Ground-state bootstrap of an anharmonic well in a magnetic field

A spinless particle of unit mass and charge moves in ℝ², with ħ = 1, in a uniform field B = 2 across the plane. H = ½(p − A)² + V, with A = ½B(−y, x) and
  V = 0.5(x² + y²) + 0.5(x²y − y³/3) + 0.1(x⁴ + y⁴).
Bound the ground energy E₀ on both sides.

Bounds, including those on V and trial energies, are rounded outwards (lower ones down, upper ones up). Widths, growth factors and percentages come from the printed numbers.

Expanded,
  H = 0.5p_x² + 0.5p_y² − xp_y + yp_x + 0.1x⁴ + 0.1y⁴ + 0.5x²y − (1/6)y³ + x² + y².
Means are averaged over the symmetry x → −x with complex conjugation. The equations of motion are
  i[H, x] = p_x + y
  i[H, y] = p_y − x
  i[H, p_x] = p_y − 0.4x³ − xy − 2x
  i[H, p_y] = −p_x − 0.4y³ − 0.5x² + 0.5y² − 2y
and stationarity gives
  O = x: ⟨p_x⟩ + ⟨y⟩ = 0
  O = p_y: −⟨p_x⟩ − 0.4⟨y³⟩ − 0.5⟨x²⟩ + 0.5⟨y²⟩ − 2⟨y⟩ = 0
  O = xy: ⟨xp_y⟩ + ⟨yp_x⟩ − ⟨x²⟩ + ⟨y²⟩ = 0
  O = xp_x: ⟨p_x²⟩ + ⟨xp_y⟩ + ⟨yp_x⟩ − 0.4⟨x⁴⟩ − ⟨x²y⟩ − 2⟨x²⟩ = 0
  O = yp_y: ⟨p_y²⟩ − ⟨xp_y⟩ − ⟨yp_x⟩ − 0.4⟨y⁴⟩ − 0.5⟨x²y⟩ + 0.5⟨y³⟩ − 2⟨y²⟩ = 0
No operator lowers the ground energy, so ⟨O†[H, O]⟩ ≥ 0:
  O = x − iy: −⟨xp_y⟩ + ⟨yp_x⟩ + ⟨x²⟩ + ⟨y²⟩ + 1 ≥ 0
  O = p_x + ip_y: −⟨p_x²⟩ − ⟨p_y²⟩ + 0.4⟨x³p_y⟩ − 0.4⟨y³p_x⟩ − 0.5⟨x²p_x⟩ + ⟨xyp_y⟩ + 0.5⟨y²p_x⟩ + 2⟨xp_y⟩ − 2⟨yp_x⟩ + 0.6⟨x²⟩ + 0.6⟨y²⟩ + 2 ≥ 0
  O = p_x − ip_y: ⟨p_x²⟩ + ⟨p_y²⟩ − 0.4⟨x³p_y⟩ + 0.4⟨y³p_x⟩ + 0.5⟨x²p_x⟩ − ⟨xyp_y⟩ − 0.5⟨y²p_x⟩ − 2⟨xp_y⟩ + 2⟨yp_x⟩ + 0.6⟨x²⟩ + 0.6⟨y²⟩ + 2 ≥ 0
  O = p_x − ix: −⟨p_x²⟩ + ⟨xp_y⟩ − ⟨yp_x⟩ − 0.4⟨x⁴⟩ − ⟨x²y⟩ − 1.4⟨x²⟩ + 0.5⟨y⟩ + 1.5 ≥ 0
  O = p_y − iy: −⟨p_y²⟩ + ⟨xp_y⟩ − ⟨yp_x⟩ − 0.4⟨y⁴⟩ − 0.5⟨x²y⟩ + 0.5⟨y³⟩ − 1.4⟨y²⟩ − 0.5⟨y⟩ + 1.5 ≥ 0
Products of x and p are Weyl-ordered.

The lowest Landau level and V ≥ −0.001, which a sum of squares proves, give E₀ ≥ 0.999. With mixed moments, H equals 1.38 + v†Gv, where the positive pivots of G's Gaussian elimination show that it is a sum of squares:
  v = (ip_y, p_x, y², x², y, ix, 1), G = [0.5, 0.331, −0.0451, 0.161, 0.772, −0.5, −0.0373; 0.331, 0.5, 0, 0, 0.5, −0.741, 0; −0.0451, 0, 0.1, 0, −1/12, 0.001, −0.0979; 0.161, 0, 0, 0.1, 0.25, −0.005, −0.0506; 0.772, 0.5, −1/12, 0.25, 1.1958, −0.755, −0.0451; −0.5, −0.741, 0.001, −0.005, −0.755, 1.1012, 0.001; −0.0373, 0, −0.0979, −0.0506, −0.0451, 0.001, 0.133], pivots ≈ 0.50, 0.28, 0.093, 5.1×10⁻⁴, 7.2×10⁻⁴, 0.0021, 0.011
So E₀ ≥ 1.38.

By themselves, squares O†O with O above weight 2 add nothing, since their leading terms can't cancel. They count in the rows that impose both ⟨O†O⟩ ≥ 0 and ⟨O†[H, O]⟩ ≥ 0. The weights are 1 for x and y and 2 for each momentum. The table has the least and greatest ⟨H⟩ that the constraints allow, for all O up to a weight, from exactly checked semidefinite duals. The width between them is relative to E₀ − min V ≈ 1.47.

constraints | free moments | lower | upper | width | seconds
squares only | 16 | 1.438 | none | — | 0.01
both, weight 2 | 13 | 1.438 | 1.61 | 0.12 | 0.02
both, weight 3 | 27 | 1.47345 | 1.4757 | 0.0015 | 0.07
both, weight 4 | 43 | 1.47386138 | 1.4738672 | 4.0×10⁻⁶ | 0.4
both, weight 5 | 70 | 1.47386206 | 1.47386208 | 1.4×10⁻⁸ | 2

A trial state with 46 oscillator states a mode gives E₀ ≤ 1.47386207. With constraints left out at weight 3, each bound's distance from the opposite end of the best interval, [1.47386206, 1.47386207], grows by the factor in brackets:

restriction | lower | upper
momenta appear in no product | 1.4712 (×6.5) | 1.570 (×52)
no O above weight 2 mixes variables | 1.47303 (×2.0) | 1.4831 (×5.0)
⟨O†[H, O]⟩ ≥ 0 only to weight 2, stationarity kept | 1.438 (×87) | 1.61 (×74)
⟨O†O⟩ only to weight 2 | 1.438 (×87) | 1.566 (×50)

With ⟨H⟩ at most the trial state's energy, the constraints bound other means, beside uncertified values.

mean of | certified at weight 3 | an optimum with squares only
L = xp_y − yp_x | [0.0114, 0.0148] | 0.0026
x² + y² | [0.6650, 0.6684] | 0.69
y | [−0.0084, −0.0065] | 0.00018
x² − y² | [0.0003, 0.0035] | −0.0020
(x² + y²)² | [0.878, 0.897] | 0.48

The trial states (x + iy)ᵐ exp(−(x² + y²)/4v) have energies
  m = 0: 0.25/v + 2v + 0.6v² ≤ 1.483 at v = 0.32
  m = 1: 0.5/v − 1 + 4v + 1.8v² ≤ 2.026 at v = 0.31
At B = 0, weight 3 and a trial state put the ground energy in [1.10573, 1.10661], so the diamagnetic shift is in [0.367252, 0.368133]. Keeping the zero-field state adds B²⟨x² + y²⟩/8 ≈ 0.4261, which is 16% above the shift's upper bound. In other fields, at weight 3:

B | E₀ | ⟨xp_y − yp_x⟩
1 | [1.2067, 1.2105] | [0.0069, 0.0114]
3 | [1.8405, 1.8419] | [0.0126, 0.0186]
4 | [2.26097, 2.26184] | [0.0125, 0.0183]